A sum of squares for a Kitaev–Γ model on an infinite chain with second-neighbour bonds

Each site has a spin ½ with Pauli matrices X, Y, Z, and a string is a product of these. H is the sum of h over all shifts of the site numbers. Enclose the ground-state energy per site, e₀, for
  (a) h = 4X₁X₂ + Z₁Z₃ + Y₁Z₂ + Z₁Y₂ + 2X₁Y₃ + 2Y₁X₃
  (b) h = Z₁Z₂ + X₁X₃ + X₁Y₂ + Y₁X₂ + Y₁Z₃ + Z₁Y₃

Bounds are rounded outwards (lower ones down, upper ones up). Unless stated otherwise, percentages come from the rounded numbers as printed.

(a) Giving each term its own lowest eigenvalue, e₀ ≥ −11. The aim is to write the energy as a constant plus squares A†A, whose means cannot be negative. H is unchanged by shifts. Average the ground state over them, and write ≃ between operators that then have equal means. In A†A, two strings with real coefficients leave a cross term only if they commute, and a relative factor i reverses that. Take
  A₁ = 8X₁ − 3Y₂ + 6X₂ + iZ₁Z₂ + 3iZ₁X₃
    A₁†A₁ = 119 − 48X₁Y₂ + 96X₁X₂ + 16Y₁Z₂ + 48Y₁X₃ + 6Z₁X₂ + 12Z₁Y₂ + 6Z₂X₃ ≃ 119 − 48X₁Y₂ + 96X₁X₂ + 16Y₁Z₂ + 48Y₁X₃ + 12Z₁X₂ + 12Z₁Y₂
  A₂ = 3Y₁ − 4Y₂ + 6X₂ + 9X₃ − 3iZ₁X₂ + 3iZ₂X₃ + 9iX₁Z₃ + 3iX₂Z₃ + iZ₂Z₃ − 3iZ₁Y₃ − 3iY₂Y₃
    A₂†A₂ = 269 − 24Y₁Y₂ + 36Y₁X₂ + 108Y₁X₃ + 72X₁X₂ + 90Z₁Z₃ + 180X₁Y₃ − 36Y₂X₃ + 24Z₁Z₂ + 138X₂X₃ − 24Z₂Z₃ − 10X₂Z₃ + 66Y₂Z₃ + 54Z₂Y₃ + 72X₂Y₃ + 18Y₂Y₃ + 18X₁Z₂ − 18Z₂X₃ + 18Z₁Y₂ ≃ 269 − 6Y₁Y₂ + 108Y₁X₃ + 210X₁X₂ + 90Z₁Z₃ + 180X₁Y₃ + 8X₁Z₂ + 66Y₁Z₂ + 72Z₁Y₂ + 72X₁Y₂ − 18Z₁X₂
Let W = 3A₁†A₁ + 2A₂†A₂, and compare it with the energy term by term:
operator | coefficient in W | in 180h
X₁X₂ | 3·96 + 2·210 = 708 | 720
Z₁Z₃ | 2·90 = 180 | 180
Y₁Z₂ | 3·16 + 2·66 = 180 | 180
Z₁Y₂ | 3·12 + 2·72 = 180 | 180
X₁Y₃ | 2·180 = 360 | 360
Y₁X₃ | 3·48 + 2·108 = 360 | 360
X₁Y₂ | 3·(−48) + 2·72 = 0 | 0
Z₁X₂ | 3·12 + 2·(−18) = 0 | 0
Y₁Y₂ | 2·(−6) = −12 | 0
X₁Z₂ | 2·8 = 16 | 0
1 | 3·119 + 2·269 = 895 | 0
So 180h ≃ W − 895 + 12X₁X₂ + 12Y₁Y₂ − 16X₁Z₂. As ⟨W⟩ ≥ 0 and no string's mean exceeds 1 in size, e₀ ≥ (−895 − 12 − 12 − 16)/180 = −187/36 ≥ −5.1945.

For an upper bound, take the state (unnormalized, with Z = 1 on ↑), repeated every two sites:
  (5 + 2i)|↑↑⟩ − 5|↑↓⟩ + 6|↓↑⟩ + (−5 + 2i)|↓↓⟩ on sites 1 and 2, with ⟨X₁⟩ = 110/119, ⟨Y₁⟩ = −44/119, ⟨Z₁⟩ = −11/119, ⟨X₂⟩ = −110/119, ⟨Y₂⟩ = 44/119, ⟨Z₂⟩ = 11/119, ⟨X₁X₂⟩ = −6/7, ⟨Y₁Z₂⟩ = ⟨Z₁Y₂⟩ = −4/119
A term's mean is the product of its parts' means in the blocks. The terms of h and of its shift by 1 give e₀ ≤ [4·(−6/7) + (−11/119)·(−11/119) − 4/119 − 4/119 + 2·(110/119)·(−44/119) + 2·(−44/119)·(110/119) + 4·(−110/119)·(110/119) + (11/119)·(11/119) + (44/119)·(−11/119) + (11/119)·(−44/119) + 2·(−110/119)·(44/119) + 2·(44/119)·(−110/119)]/2 ≤ −4.8495.

Hence −5.1945 ≤ e₀ ≤ −4.8495, a gap of 7.1% of the trial energy's depth below the spectrum's mean (at 0). A ring of 12 sites gives −4.874 (uncertified). Of the unrounded lower bound's slack in that ring, in shares rounded to add up, the squares in turn hold 19%, 35%, and the leftover terms 46%.

(b) Term by term, e₀ ≥ −6. Average as before. Take
  A₁ = Z₁ + 4Z₂ − 8X₁ − 10X₃ − 7Y₂ + 2Z₃ − 2iX₁X₂ − iZ₁X₂ + 4iY₁Z₂ + iY₁X₃ − 2iX₂X₃ − 8iZ₁Z₃ − 2iX₂Z₃ + iX₁Y₃ + 5iY₁Y₃ + 4iZ₂Y₃
    A₁†A₁ = 370 + 86Z₁Z₂ − 22Z₁Y₂ + 10Z₁Z₃ + 72Y₁X₂ − 20X₁Z₂ + 254X₁X₃ + 26Y₁Y₃ − 6X₁Y₃ − 28Z₂X₃ + 124Z₂Z₃ + 136X₁Y₂ + 172Y₂X₃ − 28Y₂Z₃ − 4X₁Z₃ + 228Y₁Z₃ + 240Z₁Y₃ + 100X₂Y₃ + 4Y₁X₃ + 16X₂Z₃ + 40Z₂Y₃ + 32Z₁X₂ + 40Y₁Z₂ ≃ 370 + 210Z₁Z₂ + 18Z₁Y₂ + 10Z₁Z₃ + 244Y₁X₂ − 4X₁Z₂ + 254X₁X₃ + 26Y₁Y₃ − 6X₁Y₃ + 4Z₁X₂ + 236X₁Y₂ + 12Y₁Z₂ − 4X₁Z₃ + 228Y₁Z₃ + 240Z₁Y₃ + 4Y₁X₃
  A₂ = 4Z₁ + 3Z₂ − 2Y₂ − 2iZ₁X₃ − 2iY₁X₃ + 3iX₁Y₃
    A₂†A₂ = 46 + 24Z₁Z₂ − 16Z₁Y₂ − 16X₁X₃ − 24Y₁Y₃ + 12Y₁Z₃ − 12Z₁Z₃
Let W = A₁†A₁ + A₂†A₂:
operator | in W | in 240h
Z₁Z₂ | 210 + 24 = 234 | 240
X₁X₃ | 254 − 16 = 238 | 240
X₁Y₂ | 236 | 240
Y₁X₂ | 244 | 240
Y₁Z₃ | 228 + 12 = 240 | 240
Z₁Y₃ | 240 | 240
Z₁Y₂ | 18 − 16 = 2 | 0
Z₁Z₃ | 10 − 12 = −2 | 0
X₁Z₂ | −4 | 0
Y₁Y₃ | 26 − 24 = 2 | 0
X₁Y₃ | −6 | 0
Z₁X₂ | 4 | 0
Y₁Z₂ | 12 | 0
X₁Z₃ | −4 | 0
Y₁X₃ | 4 | 0
1 | 370 + 46 = 416 | 0
So 240h ≃ W − 416 + 6Z₁Z₂ + 2X₁X₃ + 4X₁Y₂ − 4Y₁X₂ − 2Z₁Y₂ + 2Z₁Z₃ + 4X₁Z₂ − 2Y₁Y₃ + 6X₁Y₃ − 4Z₁X₂ − 12Y₁Z₂ + 4X₁Z₃ − 4Y₁X₃. Thus e₀ ≥ (−416 − 6 − 2 − 4 − 4 − 2 − 2 − 4 − 2 − 6 − 4 − 12 − 4 − 4)/240 = −59/30 ≥ −1.9667.

For an upper bound, take these blocks side by side, repeated every two sites:
  (1 − 2i)|↑⟩ + 6|↓⟩ on site 1, with ⟨X₁⟩ = 12/41, ⟨Y₁⟩ = 24/41, ⟨Z₁⟩ = −31/41
  6|↑⟩ + (−1 − 2i)|↓⟩ on site 2, with ⟨X₂⟩ = −12/41, ⟨Y₂⟩ = −24/41, ⟨Z₂⟩ = 31/41
The terms of h and of its shift by 1 give e₀ ≤ [(−31/41)·(31/41) + (12/41)·(12/41) + (12/41)·(−24/41) + (24/41)·(−12/41) + (24/41)·(−31/41) + (−31/41)·(24/41) + (31/41)·(−31/41) + (−12/41)·(−12/41) + (−12/41)·(24/41) + (−24/41)·(12/41) + (−24/41)·(31/41) + (31/41)·(−24/41)]/2 = −2881/1681 ≤ −1.7138.

Hence −1.9667 ≤ e₀ ≤ −1.7138, a gap of 15% of the trial energy's depth below the spectrum's mean (at 0). A ring of 12 sites gives −1.735. The squares hold 13%, 4%, and the leftover terms 83%.